The hyperfine ground state of a manganese ion with 21 nuclei

A spin 3/2, S₁, has H = Σ A S₁·I (model values, MHz) with 4 × ¹H (I = 1/2, A = 12), 4 × ³⁵Cl (I = 3/2, A = 10), 2 × ¹⁹F (I = 1/2, A = 6), 6 × ¹H (I = 1/2, A = 3), 4 × ¹H (I = 1/2, A = 2) and 1 × ⁵⁵Mn (I = 5/2, A = −30). Bound the lowest energy E₀.

Bounds are rounded outwards (lower ones down, upper ones up), term by term in the sums for δ. Errors come from the printed bounds.

E₀ is at least the sum of the minima of H's parts, and for spins a ≤ b a dot product lies between −a(b+1) and ab. Nucleus by nucleus, E₀ ≥ −4×12×(1/2)×(3/2 + 1) − 4×10×(3/2)×(3/2 + 1) − 2×6×(1/2)×(3/2 + 1) − 6×3×(1/2)×(3/2 + 1) − 4×2×(1/2)×(3/2 + 1) − 30×(3/2)×(5/2) = −370.

Call the groups' total spins S₂ to S₇. A star of bonds has no sign problem, so by Perron–Frobenius the ground state has each at its largest size, K = 4×1/2 = 2 for S₂, 4×3/2 = 6 for S₃, 2×1/2 = 1 for S₄, 6×1/2 = 3 for S₅, 4×1/2 = 2 for S₆ and 5/2 for S₇. Lieb–Mattis gives its total spin, S = |2 + 6 + 1 + 3 + 2 − 5/2 − 3/2| = 10. The collinear state gives E₀ ≤ −(3/2)×(12×2 + 10×6 + 6×1 + 3×3 + 2×2 + 30×5/2) = −267, and group by group E₀ ≥ −12×(3/2)×(2 + 1) − 10×(3/2)×(6 + 1) − 6×1×(3/2 + 1) − 3×(3/2)×(3 + 1) − 2×(3/2)×(2 + 1) − 30×(3/2)×(5/2) = −313.5.

Slice the couplings into nested layers, each with one coupling to a sum of spins S(…):
  2 S₁·S₂ ≥ −2×(3/2)×(2 + 1) = −9
  4 S₁·S(2,3) ≥ −4×(3/2)×(8 + 1) = −54
  3 S₁·S(2,3,4) ≥ −3×(3/2)×(9 + 1) = −45
  S₁·S(2,3,4,5) ≥ −1×(3/2)×(12 + 1) = −19.5
  2 S₁·S(2…6) ≥ −2×(3/2)×(14 + 1) = −45
  −30 S₁·S₇ ≥ −30×(3/2)×(5/2) = −112.5
So E₀ ≥ −285.

The negative couplings give at least −112.5, and the positive ones can be treated better. Split S₁ into 3 spins 1/2, and minimize each alone. For spin 1/2 and A > 0 the ground state has every group up and the central spin down, mixed with single flip-flops. Its energy is −ΣAK/2 − δ, where the secular equation reads δ = Σ A²K/(2ΣAK + 2δ − A). Here 2ΣAK = 206 and A²K = 12²×2 = 288, 10²×6 = 600, 6²×1 = 36, 3²×3 = 27, 2²×2 = 8. The right side falls with δ, so upper and lower bounds alternate, starting from half the largest A:
  δ ≤ 6 gives δ ≥ 288/206 + 600/208 + 36/212 + 27/215 + 8/216 ≥ 1.398 + 2.884 + 0.169 + 0.125 + 0.037 = 4.613
  δ ≥ 4.613 gives δ ≤ 288/203.226 + 600/205.226 + 36/209.226 + 27/212.226 + 8/213.226 ≤ 1.418 + 2.924 + 0.173 + 0.128 + 0.038 = 4.681
  δ ≤ 4.681 gives δ ≥ 288/203.362 + 600/205.362 + 36/209.362 + 27/212.362 + 8/213.362 ≥ 1.4161 + 2.9216 + 0.1719 + 0.1271 + 0.0374 = 4.6741
  δ ≥ 4.6741 gives δ ≤ 288/203.3482 + 600/205.3482 + 36/209.3482 + 27/212.3482 + 8/213.3482 ≤ 1.4163 + 2.9219 + 0.172 + 0.1272 + 0.0375 = 4.6749
So E₀ ≥ −112.5 − 3×(206/4 + 4.6749) = −281.0247.

From above, couple spins of sizes a and b to c (a ⊗ b → c), step by step. In a coupled state Sᵢ acts as gᵢS(X) (projection theorem), with g = 1 at first. Joining X to Y adds the energy G times the product S(X)·S(Y), where G = Σ A gᵢgⱼ over the bonds between them:
  Align S(1,7) to 4: g = 3/8 for spin 3/2 and 5/8 for spin 5/2, inner bonds −30×3.75 = −112.5.
  Align S(2,3,4) to 9: g = 1/9 for spin 1, 2/9 for spin 2 and 2/3 for spin 6.
  Align S(5,6) to 5: g = 2/5 for spin 2 and 3/5 for spin 3.
  S(1,7) with S(2,3,4), 4 ⊗ 9 → 5: product (30 − 20 − 90)/2 = −40, G = 12×(2/9)×(3/8) + 10×(3/8)×(2/3) + 6×(1/9)×(3/8) = 3.75, energy −150; g scales by (20 − 40)/30 = −2/3 and 5/3.
  S(1,2,3,4,7) with S(5,6), 5 ⊗ 5 → 10: product (110 − 30 − 30)/2 = 25, G = 3×(−1/4)×(3/5) + 2×(−1/4)×(2/5) = −0.65, energy −16.25.
So E₀ ≤ −112.5 − 150 − 16.25 = −278.75, with S = 10.

Diagonalizing 2137 states certifies −280.59 ≤ E₀ ≤ −280.58 MHz. Measured from the upper end, and relative to the 13.58 that it gains below the collinear state, the errors are 658% for nuclei, 242% for groups, 33% for layers, 3.3% for δ and 13% for the coupled state. At total Sᶻ = 10, ⟨Sᶻ⟩ ≈ −1.328 for S₁, 1.887 for S₂, 5.724 for S₃, 0.976 for S₄, 2.976 for S₅, 1.992 for S₆ and −2.227 for S₇.